Four particles with a Coulomb-plus-linear potential in two dimensions: the lowest level of each permutation symmetry

Four particles of equal mass move in the two-dimensional continuum at zero total momentum, with H = Σpᵢ²/2m + Σv(rᵢⱼ) over 6 pairs and v(r) = r − 2/r. Units are ħ = m = 1. Functions of their positions are sorted by Young diagrams, from the symmetric [4] to the antisymmetric [1,1,1,1]. Bound the bottom E of the spectrum for each diagram. Which orderings follow?

Bounds and ranges are rounded outwards (lower ends down, upper ends up). Gaps come from the printed numbers.

Pairs. At zero total momentum H is the sum over pairs of ap² + v with a = 2/4 (Hall–Post), so an even pair is above that operator's lowest even level, and an odd pair above its lowest odd one. These are at least −7.753 and 0.295. On average, even pairs outnumber odd ones by the diagram's content, Σ(column − row).
Stars. H is also half the sum, over each choice of a central particle, of the others moving independently around it in ap² + v with a = 1/3 (Lévy-Leblond). They must fill its levels as if each column of the diagram were one kind of fermion. Let Fₙ be the sum of the lowest n states; labels such as 1p count the levels within a partial wave. A column of length n then contributes [(4 − n)Fₙ + nFₙ₋₁]/2. The lowest states are at or above −11.835 (1s) and −0.466 (1p ×2).
diagram | content | even, odd pairs | pairs: E ≥
[4] | 6 | 6, 0 | −46.52
[3,1] | 2 | 4, 2 | −30.43
[2,2] | 0 | 3, 3 | −22.38
[2,1,1] | −2 | 2, 4 | −14.33
[1,1,1,1] | −6 | 0, 6 | 1.77
Stars beat pairs for none of these; for [1,1,1,1] they give 2 F₃ ≥ −25.54.

Upper bounds come from one determinant for each column, a product that has exactly that symmetry because the columns fill nested sets of oscillator orbitals, the lowest being exp(−r²/2s), filled in the order x, y, xx, xy, …. With Q quanta, their internal kinetic energy is (Q + 3)/2s, and their potential energy is a sum of Talmi integrals Iₖ, the means of v in the densities r²ᵏ exp(−r²/2s). As v is concave in r², any tangent α + λr² lies above it, and that solvable problem bounds E from the same side (envelope theory). The gap to the best lower bound is relative to the trial state's kinetic energy.
diagram | Q | ⟨V⟩ | s | E ≤ | envelope: E ≤ | gap
[4] | 0 | 6I₀ | 0.0383 | −36.21 | −9.15 | 26%
[3,1] | 1 | 4I₀ + 2I₁ | 0.0901 | −16.92 | −2.06 | 61%
[2,2] | 2 | (11/4)I₀ + (5/2)I₁ + (3/4)I₂ | 0.164 | −7.24 | 2.31 | 99%
[2,1,1] | 2 | 2I₀ + 4I₁ | 0.179 | −5.49 | 2.31 | 63%
[1,1,1,1] | 4 | (25/4)I₁ − (5/2)I₂ + (9/4)I₃ | 0.363 | 4.88 | 8.17 | 32%

What follows. The bounds order 8 of the 10 pairs of diagrams, through chains of these steps: [4] is below [3,1] and [2,2]; [3,1] is below [2,1,1]; [2,2] and [2,1,1] are below [1,1,1,1]. The step from [4] to [3,1] costs between 5.7 and 30.